A parabolic quantum dot with Dresselhaus coupling in a magnetic field

An electron in the continuum plane has H = ½π² + 4.5r² + 1.25(σ_xπ_x − σ_yπ_y) − 0.25σ_z, with π = p + 1.25(−y, x) for a field B = 2.5, Pauli matrices σ and ħ = m = e = 1. Enclose E, the lowest level with J = L_z − σ_z/2 = 1/2.

Bounds, including intermediate ones, are rounded outwards (lower ones down, upper ones up). Relative gaps and percentages come from the printed numbers.

The Fock–Darwin frequencies are Ω = √(9 + 1.5625) = 3.25 and Ω ± B/2 = 4.5 and 2. With n₊ and n₋ circular quanta, L_z = n₊ − n₋ and the energy is 3.25 + 4.5n₊ + 2n₋ − 0.25σ_z. The coupling raises n₊ while turning ↓ to ↑, with the squared element (1.25·4.5)²(n₊ + 1)/3.25 = (2025/208)(n₊ + 1), and raises n₋ while turning ↑ to ↓, with (25/13)(n₋ + 1). The sector is a chain with energies aᵢ and bonds bᵢ from i to i + 1:
i | n₊, n₋, spin | aᵢ | bᵢ²
0 | 0, 0, ↓ | 3.5 | 2025/208
1 | 1, 0, ↑ | 7.5 | 25/13
2 | 1, 1, ↓ | 10 | 2025/104
3 | 2, 1, ↑ | 14 | 50/13
4 | 2, 2, ↓ | 16.5 | 6075/208
5 | 3, 2, ↑ | 20.5 | 75/13
6 | 3, 3, ↓ | 23 | 2025/52
7 | 4, 3, ↑ | 27 | 100/13

Read as a gauge field, the coupling costs 1.5625, and the diamagnetic inequality gives H ≥ 3 − 1.5625 − 0.25 = 1.1875. Completing a square on each mode instead leaves 3.25 + 0.25 − 225/104 for ↓ and 3.25 − 0.25 − 25/26 for ↑, so H ≥ 139/104.

Cutting the chain gives upper bounds. For lower bounds, Cauchy–Schwarz trades each bond b of the tail for shifts −w and −b²/w of its two sites. If the tail then stays above ε, there are at most as many levels below ε as negative pivots dᵢ = aᵢ − ε − bᵢ²/dᵢ₊₁.

Keep 3 sites, with w alternating between 1.7 and 0.3 from b₂ on. Site 3 becomes 14 − 0.3 − (2025/104)/1.7 ≥ 2.246, and site 4 becomes 16.5 − 1.7 − (50/13)/0.3 ≥ 1.979. Every two sites these rise by 0.77 and 0.090. At ε = 1.724:
  d₂ = 8.276 − 1.7 ≈ 6.576
  d₁ = 5.776 − (25/13)/6.576 ≈ 5.48356
  d₀ = 1.776 − (2025/208)/5.48356 ≈ 0.00059
With no negative pivots, E ≥ 1.724. The plain cut at ε = 1.739 has
  d₂ = 8.261
  d₁ = 5.761 − (25/13)/8.261 ≈ 5.52821
  d₀ = 1.761 − (2025/208)/5.52821 ≈ −0.000072
With one negative pivot, E ≤ 1.739.

Keep 6 sites, with w alternating between 0.3 and 1.6 from b₅ on. Site 6 becomes 23 − 1.6 − (75/13)/0.3 ≥ 2.16923076, and site 7 becomes 27 − 0.3 − (2025/52)/1.6 ≥ 2.36105769. Every two sites these rise by 0.090 and 0.42. At ε = 1.72523931:
  d₅ = 18.77476069 − 0.3 ≈ 18.474761
  d₄ = 14.77476069 − (6075/208)/18.474761 ≈ 13.1938617
  d₃ = 12.27476069 − (50/13)/13.1938617 ≈ 11.98324984
  d₂ = 8.27476069 − (2025/104)/11.98324984 ≈ 6.64989647
  d₁ = 5.77476069 − (25/13)/6.64989647 ≈ 5.485571688
  d₀ = 1.77476069 − (2025/208)/5.485571688 ≈ 0.000000013
With no negative pivots, E ≥ 1.72523931. The plain cut at ε = 1.72524012 has
  d₅ = 18.77475988
  d₄ = 14.77475988 − (6075/208)/18.77476 ≈ 13.2191218
  d₃ = 12.27475988 − (50/13)/13.2191218 ≈ 11.98380607
  d₂ = 8.27475988 − (2025/104)/11.98380607 ≈ 6.649971083
  d₁ = 5.77475988 − (25/13)/6.649971083 ≈ 5.4855741228
  d₀ = 1.77475988 − (2025/208)/5.4855741228 ≈ −0.0000000093
With one negative pivot, E ≤ 1.72524012.

In exact arithmetic, with gaps relative to the oscillator energy 3.25:
sites | first w | lower | upper | relative gap | seconds
1 | 1.8 | 1.6 | 3.6 | 0.62 | 0.03
2 | 0.3 | 1.722 | 1.794 | 0.022 | 0.04
3 | 1.7 | 1.724 | 1.739 | 0.0046 | 0.04
4 | 0.3 | 1.72522 | 1.72565 | 1.3e-4 | 0.05
5 | 1.6 | 1.725238 | 1.725284 | 1.4e-5 | 0.05
6 | 0.3 | 1.72523931 | 1.72524012 | 2.5e-7 | 0.04
8 | 0.3 | 1.72523933957 | 1.72523934032 | 2.3e-10 | 0.04

The eigenstate's weights on sites 0 to 5 are about 0.7465, 0.2415, 0.0105, 0.0014, 3.1e-5 and 2.7e-6 (uncertified). They give ⟨σ_z⟩ ≈ −0.514. Second-order perturbation theory from site 0 gives 3.5 − (2025/208)/4 ≈ 1.066, which is below the best lower bound by 20% of 3.25.

The lowest level at six values of J:
J | without the coupling | lower | upper
3/2 | 8 | 5.07537 | 5.07538
1/2 | 3.5 | 1.72523 | 1.72524
−1/2 | 3 | 2.06027 | 2.06028
−3/2 | 5 | 3.53876 | 3.53877
−5/2 | 7 | 5.12901 | 5.12902
−7/2 | 9 | 6.77936 | 6.77937
Of these, J = 1/2 is the lowest. Any other J has n₊ ≥ 2 or n₋ ≥ 4, so its quanta carry at least 8. Completing squares with a share 0.5 of that energy absorbs the coupling, and leaves at least 3.25 + 0.5·8 + min(0.25 − (225/104)/0.5, −0.25 − (25/26)/0.5) ≥ 3.173, so J = 1/2 is the ground state.